A particle in a wavy disc with the harmonics 4 and 6

A hard wall follows (1.5ρ cos t, ρ sin t), with ρ = 1 + 0.1 cos 4t − 0.05 cos 6t. Bound the lowest eigenvalue λ of the continuum −∇² inside.

Bounds, including those on the sums u and v, are rounded outwards (lower ones down, upper ones up). Percentages come from the printed bounds.

The area is 1.509375π, so Faber–Krahn gives λ ≥ 3.831. In polar coordinates, these two sums solve −∇²ψ = k²ψ exactly, for k = 2.01 and 2.15:

u = J₀(2.01r) + 0.31 J₂(2.01r) cos 2θ + 2.5 J₄(2.01r) cos 4θ − 14 J₆(2.01r) cos 6θ
v = J₀(2.15r) + 0.35 J₂(2.15r) cos 2θ + 2 J₄(2.15r) cos 4θ − 9.4 J₆(2.15r) cos 6θ

Along the part of the wall that symmetry doesn't repeat, with each term rounded to three decimals and left out if that gives zero:

t | r, θ | u on the wall | v on the wall
0° | 1.575, 0.0° | −0.311 + 0.150 + 0.387 − 0.212 = 0.014 | −0.362 + 0.165 + 0.374 − 0.202 = −0.025
7.5° | 1.569, 5.0° | −0.308 + 0.148 + 0.360 − 0.180 = 0.020 | −0.360 + 0.163 + 0.348 − 0.172 = −0.021
15° | 1.545, 10.1° | −0.294 + 0.141 + 0.278 − 0.094 = 0.031 | −0.349 + 0.156 + 0.270 − 0.089 = −0.012
22.5° | 1.489, 15.4° | −0.257 + 0.129 + 0.155 + 0.007 = 0.034 | −0.320 + 0.145 + 0.151 + 0.007 = −0.017
30° | 1.392, 21.1° | −0.184 + 0.110 + 0.027 + 0.065 = 0.018 | −0.258 + 0.126 + 0.026 + 0.063 = −0.043
37.5° | 1.268, 27.1° | −0.072 + 0.082 − 0.062 + 0.063 = 0.011 | −0.154 + 0.097 − 0.062 + 0.061 = −0.058
45° | 1.147, 33.7° | 0.052 + 0.049 − 0.099 + 0.035 = 0.037 | −0.032 + 0.059 − 0.099 + 0.034 = −0.038
52.5° | 1.062, 41.0° | 0.147 + 0.017 − 0.103 + 0.010 = 0.071 | 0.064 + 0.020 − 0.104 + 0.010 = −0.010
60° | 1.031, 49.1° | 0.182 − 0.016 − 0.093 − 0.009 = 0.064 | 0.101 − 0.020 − 0.094 − 0.008 = −0.021
67.5° | 1.049, 58.1° | 0.162 − 0.052 − 0.062 − 0.022 = 0.026 | 0.080 − 0.063 − 0.063 − 0.022 = −0.068
75° | 1.093, 68.1° | 0.112 − 0.088 + 0.005 − 0.019 = 0.010 | 0.029 − 0.107 + 0.005 − 0.019 = −0.092
82.5° | 1.134, 78.8° | 0.067 − 0.118 + 0.096 + 0.014 = 0.059 | −0.017 − 0.141 + 0.096 + 0.013 = −0.049
90° | 1.150, 90.0° | 0.049 − 0.129 + 0.141 + 0.038 = 0.099 | −0.035 − 0.155 + 0.142 + 0.037 = −0.011

A fine grid with a bound on the second derivative proves u ≥ 0.0074 and v ≤ −0.0079 on the whole wall. As v(0) = 1, a nodal domain of v lies inside, so λ ≤ 2.15² = 4.6225. If u were negative somewhere inside, that nodal domain would have the level 2.01², and so by Faber–Krahn an area of at least 1.431π. For r ≤ 0.3, |Jₘ(x)| ≤ (x/2)ᵐ/m! gives u ≥ J₀(0.603) − 0.015 > 0. The remaining area 1.419375π is too small. So u is positive, and by Barta λ ≥ 2.01² = 4.0401. Linear programs for the coefficients, which must leave a margin for the gaps in the grid, give:

highest order | lower | upper | gap/upper | time
0 | 2.33 | 5.45 | 57% | 0.2 s
2 | 3.33 | 5.36 | 38% | 0.4 s
4 | 3.93 | 4.75 | 17% | 0.5 s
8 | 4.12 | 4.55 | 9.5% | 0.7 s
14 | 4.26 | 4.39 | 3.0% | 0.9 s
22 | 4.289 | 4.358 | 1.6% | 1.2 s
34 | 4.293 | 4.355 | 1.4% | 1.6 s

The best lower bound, 4.293, beats Faber–Krahn by 12%.